Magnetization curves of an Ising model on the triangles-in-kagome lattice, with J₁, J₁′, J₂ and J₂′

The infinite triangles-in-kagome lattice has sites (2,0), (0,2), (2,2) of type A and (−1,−1), (2,−1), (1,1), (2,1), (−1,2), (1,2) of type B, repeated with periods (4,0) and (0,4), with metric R² = x² + xy + y². Each site has a spin σ = ±1, and H = Σ J σᵢσⱼ, counting each pair once, with couplings labelled by symmetry class.

class | R² | example | pairs per site
1 | 1 | (2,0) to (1,1), A–B | 4/3
1′ | 1 | (1,1) to (2,1), B–B | 2/3
2 | 3 | (2,0) to (1,2), A–B | 2/3
2′ | 3 | (2,−1) to (1,1), B–B | 2/3

Bound the least energy per site E₀ at each magnetization M from 0 to 1, for (J₁, J₁′, J₂, J₂′) = (3, 3, −1, 2), (4, 3, −1, −1) and (3, 3, 1, 1).

With spatial averages M = ⟨σ⟩ and C = ⟨σᵢσⱼ⟩, the energy per site is E = (4/3)J₁C₁ + (2/3)J₁′C₁′ + (2/3)J₂C₂ + (2/3)J₂′C₂′. An inequality that holds in every state of a small cluster can be averaged over all the cluster's symmetry images. That makes it a linear constraint on these moments in any configuration, periodic or not. Below, a, b, c, … are the values on a cluster's sites, in order, and brackets give the classes of their pairs. Coexisting domains of two structures attain the chord between their points (M, E). Kanamori's method proves a chord to be E₀ by writing E minus the chord as a sum of nonnegative terms. Overall M = (M_A + 2M_B)/3.

For (3, 3, −1, 2), E = 4C₁ + 2C₁′ − (2/3)C₂ + (4/3)C₂′. A search of periodic cells suggests these structures, with moments (M_A, M_B, C₁, C₁′, C₂, C₂′):
I: σ = +1 only where x + 2y ≡ 0 mod 4 (9-site cell); (−1/3, −1/3, −1/3, −1/3, 1, −1/3); M = −1/3, E = −28/9
II: σ = −1 only where x − y ≡ 0 mod 4 (9-site cell); (1/3, 1/3, −1/3, −1/3, 1, −1/3); M = 1/3, E = −28/9
III: σ = −1 only at (1,1), (3,3), with periods (4,0), (0,4) (9-site cell); (1, 1/3, 1/3, −1/3, 1/3, −1/3); M = 5/9, E = 0
IV: σ = +1 everywhere; (1, 1, 1, 1, 1, 1); M = 1, E = 20/3

On the equilateral triangle a (1,1), b (2,1), c (1,2) [types BBB; all pairs in class 1′], ⟨(a+b+c)²⟩ = 3 + 6C₁′ ≥ 1, as the sum is odd, so L₁ = 1 + 3C₁′ ≥ 0.
On the triangle a (2,−1), b (2,0), c (1,1) [types BAB; ab, bc in class 1; ac in 2′], (a+b+c)² ≥ 1 gives L₂ = 1 + 2C₁ + C₂′ ≥ 0.
On (2,0), (1,1), (2,1) [types ABB; ab, ac in 1; bc in 1′], (a+b+c)² ≥ 1 gives L₃ = 1 + 2C₁ + C₁′ ≥ 0.
Chord I–II is exact, as E + 28/9 = (4/9)L₁ + (4/3)L₂ + (2/3)L₃ + (2/3)(1 − C₂) ≥ 0.
On (2,0), (1,1) [types AB; in class 1], L₄ = ⟨(1−a)(1−b)⟩ = 1 − M_A − M_B + C₁ ≥ 0.
On (2,0), (1,2) [types AB; in class 2], L₅ = ⟨(1−a)(1+b)⟩ = 1 − M_A + M_B − C₂ ≥ 0.
On (2,−1), (1,1) [types BB; in class 2′], L₆ = ⟨(1−a)(1−b)⟩ = 1 − 2M_B + C₂′ ≥ 0.
On (1,1), (2,1) [types BB; in class 1′], L₇ = ⟨(1−a)(1−b)⟩ = 1 − 2M_B + C₁′ ≥ 0.
Chord II–III is exact, as E − (14M − 70/9) = (1/9)L₁ + 4L₄ + (2/3)L₅ + (4/3)L₆ + (5/3)L₇ ≥ 0.
Chord III–IV is exact, as E − (15M − 25/3) = 4L₄ + (2/3)L₅ + (4/3)L₆ + 2L₇ + (1/3)(1 − M_A) ≥ 0.

So in a field, with energy E − hM, M = 1/3 for 0 < h < 14, M = 5/9 for 14 < h < 15 and M = 1 for h > 15. A linear program at fixed M also bounds E₀, starting from the range that the one-site moments leave each term alone (Fréchet's inequalities). The table gives its bound at the M of II and III as larger clusters are admitted, and the worst gap there, relative to the 104/27 by which II beats a random arrangement with the same M, which has E = 20/27.

M | 1/3 | 5/9 | gap
each term alone (Fréchet) | −10/3 | 0 | 5.8%
plus L on ≤ 3 sites | −28/9 | 0 | 0

For (4, 3, −1, −1), E = (16/3)C₁ + 2C₁′ − (2/3)C₂ − (2/3)C₂′. The candidates are:
V: σ = +1 only where x − y ≡ 0 mod 3 (27-site cell); (−1/3, −1/3, −1/3, −1/3, 1, 1); M = −1/3, E = −34/9
VI: σ = −1 only where x − y ≡ 0 mod 3 (27-site cell); (1/3, 1/3, −1/3, −1/3, 1, 1); M = 1/3, E = −34/9
IV: M = 1, E = 6

On (2,0), (1,1), (1,2) [types ABB; ab in 1; bc in 1′; ac in 2], (a+b−c)² ≥ 1 gives L₈ = 1 + C₁ − C₁′ − C₂ ≥ 0.
Chord V–VI is exact, as E + 34/9 = (22/9)L₃ + (4/9)L₈ + (2/9)(1 − C₂) + (2/3)(1 − C₂′) ≥ 0.
Chord VI–IV is exact, as E − ((44/3)M − 26/3) = (44/9)L₄ + (22/9)L₇ + (4/9)L₈ + (2/9)(1 − C₂) + (2/3)(1 − C₂′) ≥ 0.
So M = 1/3 for 0 < h < 44/3 and M = 1 for h > 44/3.

For (3, 3, 1, 1), E = 4C₁ + 2C₁′ + (2/3)C₂ + (2/3)C₂′. The candidates are:
VII: σ = +1 only where y ≡ 1 mod 2 (9-site cell); (−1, 1/3, −1/3, −1/3, −1/3, −1/3); M = −1/9, E = −22/9
VIII: σ = −1 only where x + y ≡ 1 mod 2 (9-site cell); (1, −1/3, −1/3, −1/3, −1/3, −1/3); M = 1/9, E = −22/9
IX: σ = −1 on type A and σ = +1 on type B; (−1, 1, −1, 1, −1, 1); M = 1/3, E = −2
III: M = 5/9, E = 2/3
IV: M = 1, E = 22/3

On the sites of L₈, (a+b+c)² ≥ 1 gives L₉ = 1 + C₁ + C₁′ + C₂ ≥ 0.
Chord VII–VIII is exact, as E + 22/9 = (1/9)L₁ + (2/3)L₂ + L₃ + (2/3)L₉ ≥ 0.
On the rhombus a (2,0), b (1,1), c (2,1), d (1,2) [types ABBB; ab, ac in 1; bc, bd, cd in 1′; ad in 2], ⟨(a+b+c+d−1)²⟩ = 5 − 2M_A − 6M_B + 4C₁ + 6C₁′ + 2C₂ ≥ 1, so L₁₀ = 2 − M_A − 3M_B + 2C₁ + 3C₁′ + C₂ ≥ 0.
Chord VIII–IX is exact, as E − (2M − 8/3) = (2/3)L₂ + (2/3)L₃ + (1/3)L₄ + (1/3)L₉ + (1/3)L₁₀ ≥ 0.
On the sites of L₅, L₁₁ = ⟨(1−a)(1−b)⟩ = 1 − M_A − M_B + C₂ ≥ 0.
Chord IX–III is exact, as E − (12M − 6) = (10/3)L₄ + (2/3)L₆ + L₇ + (1/3)L₁₀ + (1/3)L₁₁ ≥ 0.
Chord III–IV is exact, as E − (15M − 23/3) = 4L₄ + (2/3)L₆ + 2L₇ + (2/3)L₁₁ + (1/3)(1 − M_A) ≥ 0.
So M = 1/9 for 0 < h < 2, M = 1/3 for 2 < h < 12, M = 5/9 for 12 < h < 15 and M = 1 for h > 15. At M = 1/3 the linear program's bound, with Fréchet's inequalities always kept, drops from −2 to −22/9 without L₁₀. No other single L matters there.

The searches whose results were kept took 0.01 s, with candidate clusters and inequalities already listed.